Temple's inequality by Wick ordering in two dimensions

(a) A particle in two dimensions has H = −∇² + V with V = x⁴/5 + y⁴/4 + xy²/4 + x² + 4y² (ħ²/2m = 1). E₀ is its lowest energy. Enclose E₀ from the mean and variance of H in a Gaussian.
(b) As in (a), with V = x⁴/5 + y⁴/4 + xy² + x² + 4y².

Bounds are rounded outwards (lower ones down, upper ones up), and energy variances are rounded up. Gaps and percentages come from the rounded numbers as printed.

(a) The ground state is unchanged by every reversal of coordinates that keeps V; let E₁ be the next such level. With V₀ = 25x²/16 + 4y²,
  V − V₀ = (1/5)(x² − y²/8 − 47/32)² + (79/320)(y² + 20x/79 − 127/316)² + (1/20)(xy + 5y/4)² + (29/3160)(x + 635/232)² + 3y²/64 − 8019/14848
V₀'s first such excited state is the one that grows as x times its Gaussian, at 5/4 + 2 + 5/2 = 23/4, so E₁ ≥ 23/4 − 8019/14848 > 26/5 = ρ. If E₁ ≥ ρ, then (H − E₀)(H − ρ) ≥ 0, so a state of mean energy η < ρ and variance σ² gives Temple's bounds η − σ²/(ρ − η) ≤ E₀ ≤ η.

If a Gaussian φ² gives x the variance α, the Wick powers :x²: = x² − α, :x³: = x³ − 3αx and :x⁴: = x⁴ − 6αx² + 3α² are orthogonal, with ⟨(:xⁿ:)²⟩ = n!αⁿ. Mixed powers are their products. In them, the constant term of Hφ/φ is η and the rest gives σ².

Take φ = e^(−3x²/4 − y²), with variances (1/3, 1/4). Then
  Hφ/φ = x⁴/5 + y⁴/4 + xy²/4 − 5x²/4 + 7/2
    = (1/5):x⁴: + (1/4):y⁴: + (1/4):xy²: − (17/20):x²: + (3/8):y²: + (1/16):x: + 1023/320
  σ² = (1/5)²(8/27) + (1/4)²(3/32) + (1/4)²(1/24) + (17/20)²(2/9) + (3/8)²(1/8) + (1/16)²(1/3) ≤ 0.2
with 80% of that from :x²:. So η = 1023/320 and E₀ ≥ 1023/320 − 0.2/(26/5 − 1023/320) > 3.0970.

Take φ = e^(−5x²/8 − 25y²/24), with variances (2/5, 6/25). Then
  Hφ/φ = x⁴/5 + y⁴/4 + xy²/4 − 9x²/16 − 49y²/144 + 10/3
    = (1/5):x⁴: + (1/4):y⁴: + (1/4):xy²: − (33/400):x²: + (71/3600):y²: + (3/50):x: + 5936/1875
  σ² = (1/5)²(384/625) + (1/4)²(31104/390625) + (1/4)²(144/3125) + (33/400)²(8/25) + (71/3600)²(72/625) + (3/50)²(2/5) ≤ 0.0361
with 68% of that from :x⁴:. So η = 5936/1875 and E₀ ≥ 5936/1875 − 0.0361/(26/5 − 5936/1875) > 3.1481.

So 3.1481 ≤ E₀ ≤ 3.1659, a gap of 0.56% of the zero-point energy. Numerically (uncertified) E₀ ≈ 3.16200. On the same scale the lower bounds 3.0970 and 3.1481 miss it by 2.1% and 0.44%, and the upper bounds 3.1969 and 3.1659 by 1.1% and 0.12%.

(b) With V₀ = 25x²/16 + 49y²/16,
  V − V₀ = (1/5)(x² − 5y²/8 − 45/32)² + (11/64)(y² − 53/44)² + (1/4)(xy + 2y)² − 227/352
V₀'s first such excited state is the one that grows as x times its Gaussian, at 5/4 + 7/4 + 5/2 = 11/2, so E₁ ≥ 11/2 − 227/352 > 24/5 = ρ.

Take φ = e^(−x²/2 − y²), with variances (1/2, 1/4). Then
  Hφ/φ = x⁴/5 + y⁴/4 + xy² + 3
    = (1/5):x⁴: + (1/4):y⁴: + :xy²: + (3/5):x²: + (3/8):y²: + (1/4):x: + 1023/320
  σ² = (1/5)²(3/2) + (1/4)²(3/32) + (1/16) + (3/5)²(1/2) + (3/8)²(1/8) + (1/4)²(1/2) ≤ 0.358
with 50% of that from :x²:. So η = 1023/320 and E₀ ≥ 1023/320 − 0.358/(24/5 − 1023/320) > 2.973.

Take φ = e^(−5x²/8 − 25y²/24), with variances (2/5, 6/25). Then
  Hφ/φ = x⁴/5 + y⁴/4 + xy² − 9x²/16 − 49y²/144 + 10/3
    = (1/5):x⁴: + (1/4):y⁴: + :xy²: − (33/400):x²: + (71/3600):y²: + (6/25):x: + 5936/1875
  σ² = (1/5)²(384/625) + (1/4)²(31104/390625) + (144/3125) + (33/400)²(8/25) + (71/3600)²(72/625) + (6/25)²(2/5) ≤ 0.101
with 46% of that from :xy²:. So η = 5936/1875 and E₀ ≥ 5936/1875 − 0.101/(24/5 − 5936/1875) > 3.104.

So 3.104 ≤ E₀ ≤ 3.166, a gap of 2.0% of the zero-point energy. Numerically (uncertified) E₀ ≈ 3.1486. On the same scale the lower bounds 2.973 and 3.104 miss it by 5.6% and 1.4%, and the upper bounds 3.197 and 3.166 by 1.5% and 0.55%.